Bounds without integrals for a hindered plane rotor

A plane rotor has H = −d²/dθ² + V with V = −4 cos 2θ − cos 3θ, on 2π-periodic functions and in units of its rotational constant. E₀ is its lowest energy. Enclose E₀ between the extremes of local energies.

Bounds are rounded outwards (lower ones down, upper ones up). Gaps and percentages come from the rounded numbers as printed.

The ground state has no node, so work among states even in θ. With c = cos θ ∈ [−1, 1], V = −4c³ − 8c² + 3c + 4.

The positive function φ = exp(−∫W dθ) has the local energy U = Hφ/φ = V + W′ − W². Barta's inequality gives E₀ ≥ inf U. If φ has finite energy, its energy is an average of U, so E₀ ≤ sup U too.

With W = ac sin θ, U = a²c⁴ − 4c³ + (−a² + 2a − 8)c² + 3c + 4 − a, and inf U is largest near a = 2.60. For W = (5c/2) sin θ,
  W′ = 5c² − 5/2 and W² = 25c²/4 − 25c⁴/4
  U = 25c⁴/4 − 4c³ − 37c²/4 + 3c + 3/2
  U + 5/2 = 25c⁴/4 − 4c³ − 37c²/4 + 3c + 4 = (1 − c)[(c + 3/4)²(113/16 − 25c/4) + (1/16)(c − 5/8)² + 3/1024] ≥ 0
so E₀ ≥ −5/2 = −2.5.

The same form can make sup U small instead. For W = 4c sin θ,
  W′ = 8c² − 4 and W² = 16c² − 16c⁴
  U = 16c⁴ − 4c³ − 16c² + 3c
  1 − U = −16c⁴ + 4c³ + 16c² − 3c + 1 = (c + 1)[4(c − 1/2)² + 16c²(1 − c)] ≥ 0
so E₀ ≤ 1. Here φ is smooth and bounded.

With W = (bc + a) sin θ, U = b²c⁴ + (2ab − 4)c³ + (a² − b² + 2b − 8)c² + (−2ab + a + 3)c − a² − b + 4, and inf U is largest near a = 1.01 and b = 2.02. For W = (2c + 1) sin θ,
  W′ = 4c² + c − 2 and W² = −4c⁴ − 4c³ + 3c² + 4c + 1
  U = 4c⁴ − 7c² + 1
  U + 33/16 = 4c⁴ − 7c² + 49/16 = 4(c² − 7/8)² ≥ 0
so E₀ ≥ −33/16 > −2.063.

The same form can make sup U small instead. For W = (39c/50 + 59/25) sin θ,
  W′ = 39c²/25 + 59c/25 − 39/50 and W² = −1521c⁴/2500 − 2301c³/625 − 12403c²/2500 + 2301c/625 + 3481/625
  U = 1521c⁴/2500 − 199c³/625 − 3697c²/2500 + 1049c/625 − 2937/1250
  −93/50 − U = (1 − c)[(c − 2/3)²(1521c/2500 + 48033/43750) + (289/87500)(c + 12/17)²] ≥ 0
so E₀ ≤ −93/50 = −1.86. Here φ is smooth and bounded.

So −2.063 ≤ E₀ ≤ −1.860, a gap of 6.5% of the zero-point energy (3.13). Numerically (uncertified) E₀ ≈ −1.8717. On the same scale the lower bounds −2.500 and −2.063 miss it by 20% and 6.1%, and the upper bounds 1.000 and −1.860 by 92% and 0.37%.